An electron and a repulsive charge in a disc with a magnetic field and a flux line: hypervirial bounds

In effective atomic units, H = ½(−i∇ + A)² + 1/r acts in the 2D continuum region r < 4, with ψ = 0 at r = 4. The vector potential A_φ = 0.125r + 0.25/r describes a uniform field B = 0.25 and a line of 0.25 flux quanta at the centre. States go as e^(imφ). The wave function is regular at r = 0. Use moments of the density to locate E, the lowest level with m = 1, and its force on the wall at r = R = 4, meaning −∂E/∂R at fixed potential. Levels are counted within that sector.

Bounds, including intermediate ones, are rounded outwards (lower ones down, upper ones up), and the e at which the search starts is rounded down. Gaps come from the printed numbers.

Here ½(m/r + A_φ)² = 0.78125/r² + 5/32 + 0.0078125r², so the kinetic energy has angular momentum 5/4. With r = 4x and e = 32E, u = √r × (radial function) obeys −u″ + Qu = eu, where Q = (21/16)/x² + 8/x + 5 + 4x². Let ∫u² dx = 1 and w = u′(1)². For g(0) = 0, the commutator with g∂ + ∂g gives ⟨Dg⟩ = g(1)w, where Dg = ½g‴ + 2(e − Q)g′ − Q′g. So
  g = x: w = 2e − 8⟨1/x⟩ − 10 − 16⟨x²⟩
  g = x²: w = 4e⟨x⟩ − (21/8)⟨1/x⟩ − 24 − 20⟨x⟩ − 24⟨x³⟩
  g = x³: w = 6e⟨x²⟩ − 9/4 − 40⟨x⟩ − 30⟨x²⟩ − 32⟨x⁴⟩
  g = x⁴: w = 8e⟨x³⟩ + (33/8)⟨x⟩ − 56⟨x²⟩ − 40⟨x³⟩ − 40⟨x⁵⟩
  g = x⁵: w = 10e⟨x⁴⟩ + (39/2)⟨x²⟩ − 72⟨x³⟩ − 50⟨x⁴⟩ − 48⟨x⁶⟩
  g = x⁶: w = 12e⟨x⁵⟩ + (375/8)⟨x³⟩ − 88⟨x⁴⟩ − 60⟨x⁵⟩ − 56⟨x⁷⟩
  g = x⁷: w = 14e⟨x⁶⟩ + (357/4)⟨x⁴⟩ − 104⟨x⁵⟩ − 70⟨x⁶⟩ − 64⟨x⁸⟩
  g = x⁸: w = 16e⟨x⁷⟩ + (1197/8)⟨x⁵⟩ − 120⟨x⁶⟩ − 80⟨x⁷⟩ − 72⟨x⁹⟩
If Dg > 0 inside and g(1) ≤ 0, the two sides have opposite signs, so no level has that e. Dg is linear in e, so checking two energies excludes all between. The windows below are placed knowing the levels, from local-energy bounds.

Since 1/r + 5/32 + 0.0078125r² ≥ 0.53125, and the lowest level without it is at least 0.5422, E ≥ 1.073. The search therefore starts at e = 34.

g = 4x − 28x² + 115x³ − 221x⁴ + 186x⁵ − 56x⁶ has g(1) = 0 and
  x·Dg = e(8x − 112x² + 690x³ − 1768x⁴ + 1860x⁵ − 672x⁶) + 83/2 + (1493/4)x − (39613/8)x² + 12489x³ − 6505x⁴ − 8052x⁵ + 12200x⁶ − 8928x⁷ + 3136x⁸.
At e = 34 that is 83/2 + (2581/4)x − (70077/8)x² + 35949x³ − 66617x⁴ + 55188x⁵ − 10648x⁶ − 8928x⁷ + 3136x⁸, which stays above 1.1 on 0 < x < 1, coming closest near x = 0.34.
At e = 35 that is 83/2 + (2613/4)x − (70973/8)x² + 36639x³ − 68385x⁴ + 57048x⁵ − 11320x⁶ − 8928x⁷ + 3136x⁸, which stays above 0.39 on 0 < x < 1, coming closest near x = 0.66.
This excludes 34 ≤ e ≤ 35.

g = 6x − 55x² + 247x³ − 594x⁴ + 738x⁵ − 446x⁶ + 104x⁷ has g(1) = 0 and
  x·Dg = e(12x − 220x² + 1482x³ − 4752x⁴ + 7380x⁵ − 5352x⁶ + 1456x⁷) + 771/8 + (2817/4)x − (44921/4)x² + 40149x³ − (195849/4)x⁴ + 3726x⁵ + 39704x⁶ − 42704x⁷ + 24976x⁸ − 6656x⁹.
At e = 35 that is 771/8 + (4497/4)x − (75721/4)x² + 92019x³ − (861129/4)x⁴ + 262026x⁵ − 147616x⁶ + 8256x⁷ + 24976x⁸ − 6656x⁹, which stays above 0.9 on 0 < x < 1, coming closest near x = 0.35.
At e = 36 that is 771/8 + (4545/4)x − (76601/4)x² + 93501x³ − (880137/4)x⁴ + 269406x⁵ − 152968x⁶ + 9712x⁷ + 24976x⁸ − 6656x⁹, which stays above 0.18 on 0 < x < 1, coming closest near x = 0.62.
This excludes 35 ≤ e ≤ 36.

g = x − 20x² + 203x³ − 1218x⁴ + 3397x⁵ − 4597x⁶ + 2973x⁷ − 739x⁸ has g(1) = 0 and
  x·Dg = e(2x − 80x² + 1218x³ − 9744x⁴ + 33970x⁵ − 55164x⁶ + 41622x⁷ − 11824x⁸) + 89/2 + (53/4)x − (50977/4)x² + (256687/2)x³ − (3286947/8)x⁴ + (1974121/4)x⁵ − (761799/8)x⁶ − 282486x⁷ + 316552x⁸ − 190272x⁹ + 53208x¹⁰.
At e = 45 that is 89/2 + (413/4)x − (65377/4)x² + (366307/2)x³ − (6794787/8)x⁴ + (8088721/4)x⁵ − (20620839/8)x⁶ + 1590504x⁷ − 215528x⁸ − 190272x⁹ + 53208x¹⁰, which stays above 0.14 on 0 < x < 1, coming closest near x = 0.66.
At e = 59 that is 89/2 + (525/4)x − (69857/4)x² + (400411/2)x³ − (7886115/8)x⁴ + (9991041/4)x⁵ − (26799207/8)x⁶ + 2173212x⁷ − 381064x⁸ − 190272x⁹ + 53208x¹⁰, which stays above 0.97 on 0 < x < 1, coming closest near x = 0.37.
This excludes 45 ≤ e ≤ 59.

Local-energy bounds show that the lowest level is the only one between e = 36 and 45, with the next Δ ≈ 41.2 higher. For each degree of g, linear programs extend chains of excluded windows inwards from those two values until the steps become small, each aimed part of the way to the known level and checked exactly. On what is left, any g with g(1) = 1 puts w between the extremes of Dg.
degree | new windows | e ≥ | e ≤ | gap/Δ | w ≥ | w ≤ | seconds
4 | 0 | 36.0 | 45.0 | 0.22 | 32 | 59 | 0.07
6 | 0 | 36.0 | 45.0 | 0.22 | 41 | 59 | 0.08
8 | 11 | 38.0 | 39.5 | 0.036 | 45.4 | 48.2 | 0.3
10 | 11 | 38.64 | 38.76 | 0.0029 | 46.72 | 46.92 | 0.4
12 | 11 | 38.689 | 38.701 | 2.9e-4 | 46.797 | 46.829 | 0.5
14 | 14 | 38.69605 | 38.69690 | 2.1e-5 | 46.8151 | 46.8203 | 0.7
The best of these give 1.209251 ≤ E ≤ 1.209279, and the force w/(2R³) = w/128 lies between 0.365742 and 0.365784.

The eigenfunction has e ≈ 38.70, ⟨1/x⟩ ≈ 1.786, ⟨x⟩ ≈ 0.6076 and ⟨x²⟩ ≈ 0.3926 (uncertified), so the first relation reads w ≈ 77.40 − 14.29 − 10.00 − 6.28 ≈ 46.8.